Local energies for the Bose–Hubbard model on a graph of six sites and six bonds

The bonds ⟨ij⟩ are 1–2, 1–3, 2–4, 3–5, 4–5, 4–6. N bosons have H = −Σ t(bᵢ†bⱼ + bⱼ†bᵢ) + Σ U nᵢ(nᵢ − 1)/2. Enclose the lowest eigenvalue E₀ for
  (a) N = 2; t = 1; U = 1
  (b) N = 2; t = 1; U = 8

Bounds are rounded outwards (lower ones down, upper ones up). Percentages come from the rounded numbers as printed.

(a) Use the symmetric wavefunction ψ of the N positions, labelled by the sites' occupations. A hop from a site with n bosons then carries a factor n. No off-diagonal element is positive, so by Perron–Frobenius some ground state is nonnegative and has every symmetry. Up to the site permutation (1 3)(2 5), the amplitudes (with their weights) are ψ₁ on 200000 (2), ψ₂ on 110000 (4), ψ₃ on 101000 (2), ψ₄ on 100100 (4), ψ₅ on 100010 (4), ψ₆ on 100001 (4), ψ₇ on 020000 (2), ψ₈ on 010100 (4), ψ₉ on 010010 (2), ψ₁₀ on 010001 (4), ψ₁₁ on 000200 (1), ψ₁₂ on 000101 (2), ψ₁₃ on 000002 (1). The weight w counts the configurations that share an amplitude, times N!/Π nᵢ!. H is symmetric for the squared norm Σ wψ², and ⟨H⟩ = Σ wψ(Hψ)/Σ wψ². On the amplitudes, H acts as
  (Hψ)₁ = ψ₁ − 2ψ₂ − 2ψ₃
  (Hψ)₂ = −ψ₁ − ψ₄ − ψ₅ − ψ₇
  (Hψ)₃ = −2ψ₁ − 2ψ₅
  (Hψ)₄ = −ψ₂ − ψ₄ − ψ₅ − ψ₆ − ψ₈
  (Hψ)₅ = −ψ₂ − ψ₃ − ψ₄ − ψ₉
  (Hψ)₆ = −ψ₄ − ψ₆ − ψ₁₀
  (Hψ)₇ = −2ψ₂ + ψ₇ − 2ψ₈
  (Hψ)₈ = −ψ₄ − ψ₇ − ψ₉ − ψ₁₀ − ψ₁₁
  (Hψ)₉ = −2ψ₅ − 2ψ₈
  (Hψ)₁₀ = −ψ₆ − ψ₈ − ψ₁₂
  (Hψ)₁₁ = −4ψ₈ + ψ₁₁ − 2ψ₁₂
  (Hψ)₁₂ = −2ψ₁₀ − ψ₁₁ − ψ₁₃
  (Hψ)₁₃ = −2ψ₁₂ + ψ₁₃
The row sums are −3, −4, −4, −5, −4, −3, −3, −5, −4, −3, −5, −4, −1, so E₀ ≥ −5 (Gershgorin).

For any positive ψ, the lowest level is a weighted average of the entry-by-entry ratios Hψ/ψ, as the overlap of ψ with that nonnegative ground state shows. So the least ratio is a lower bound (Barta), while ⟨H⟩ is an upper bound. ψ = (4, 5, 5, 6, 6, 3, 5, 6, 6, 3, 6, 4, 2) gives Hψ = (−16, −21, −20, −26, −22, −12, −17, −26, −24, −13, −26, −14, −6), with ratios of about −4, −4.2, −4, −4.33, −3.67, −4, −3.4, −4.33, −4, −4.33, −4.33, −3.5, −3. The least gives E₀ ≥ −13/3 ≥ −4.3334, and ⟨H⟩ = (−128 − 420 − 200 − 624 − 528 − 144 − 170 − 624 − 288 − 156 − 156 − 112 − 12)/(32 + 100 + 50 + 144 + 144 + 36 + 50 + 144 + 72 + 36 + 36 + 32 + 4) = −1781/440 ≤ −4.0477.

ψ = (11, 14, 13, 18, 15, 9, 13, 18, 16, 9, 18, 10, 4) gives Hψ = (−43, −57, −52, −74, −61, −36, −51, −74, −66, −37, −74, −40, −16), with ratios of about −3.91, −4.07, −4, −4.11, −4.07, −4, −3.92, −4.11, −4.125, −4.11, −4.11, −4, −4. The least gives E₀ ≥ −33/8 = −4.125, and ⟨H⟩ = (−946 − 3192 − 1352 − 5328 − 3660 − 1296 − 1326 − 5328 − 2112 − 1332 − 1332 − 800 − 64)/(242 + 784 + 338 + 1296 + 900 + 324 + 338 + 1296 + 512 + 324 + 324 + 200 + 16) = −4678/1149 ≤ −4.0713.

Hence −4.125 ≤ E₀ ≤ −4.0713, a gap of 1.3% of the trial energy's depth below the best unsymmetrized configuration (at 0). Numerically (uncertified) E₀ ≈ −4.0725, so the lower bound has 98% of the slack.

(b) Now
  (Hψ)₁ = 8ψ₁ − 2ψ₂ − 2ψ₃
  (Hψ)₂ = −ψ₁ − ψ₄ − ψ₅ − ψ₇
  (Hψ)₃ = −2ψ₁ − 2ψ₅
  (Hψ)₄ = −ψ₂ − ψ₄ − ψ₅ − ψ₆ − ψ₈
  (Hψ)₅ = −ψ₂ − ψ₃ − ψ₄ − ψ₉
  (Hψ)₆ = −ψ₄ − ψ₆ − ψ₁₀
  (Hψ)₇ = −2ψ₂ + 8ψ₇ − 2ψ₈
  (Hψ)₈ = −ψ₄ − ψ₇ − ψ₉ − ψ₁₀ − ψ₁₁
  (Hψ)₉ = −2ψ₅ − 2ψ₈
  (Hψ)₁₀ = −ψ₆ − ψ₈ − ψ₁₂
  (Hψ)₁₁ = −4ψ₈ + 8ψ₁₁ − 2ψ₁₂
  (Hψ)₁₂ = −2ψ₁₀ − ψ₁₁ − ψ₁₃
  (Hψ)₁₃ = −2ψ₁₂ + 8ψ₁₃
The row sums are 4, −4, −4, −5, −4, −3, 4, −5, −4, −3, 2, −4, 6, so E₀ ≥ −5.

ψ = (1, 3, 2, 4, 3, 2, 1, 3, 3, 2, 2, 2, 1) gives Hψ = (−2, −9, −8, −15, −12, −8, −4, −12, −12, −7, 0, −7, 4), with ratios −2, −3, −4, −3.75, −4, −4, −4, −4, −4, −3.5, 0, −3.5, 4. The least gives E₀ ≥ −4, and ⟨H⟩ = (−4 − 108 − 32 − 240 − 144 − 64 − 8 − 144 − 72 − 56 − 28 + 4)/(2 + 36 + 8 + 64 + 36 + 16 + 2 + 36 + 18 + 16 + 4 + 8 + 1) = −896/247 ≤ −3.6275.

ψ = (4, 12, 11, 20, 16, 11, 5, 16, 17, 10, 7, 8, 2) gives Hψ = (−14, −45, −40, −75, −60, −41, −16, −59, −64, −35, −24, −29, 0), with ratios of about −3.5, −3.75, −3.64, −3.75, −3.75, −3.73, −3.2, −3.69, −3.76, −3.5, −3.43, −3.625, 0. The least gives E₀ ≥ −64/17 ≥ −3.7648, and ⟨H⟩ = (−112 − 2160 − 880 − 6000 − 3840 − 1804 − 160 − 3776 − 2176 − 1400 − 168 − 464)/(32 + 576 + 242 + 1600 + 1024 + 484 + 50 + 1024 + 578 + 400 + 49 + 128 + 4) ≤ −3.7053.

Hence −3.7648 ≤ E₀ ≤ −3.7053, a gap of 1.6% of the trial energy's depth below the best unsymmetrized configuration (at 0). Numerically E₀ ≈ −3.7089, so the lower bound has 94% of the slack.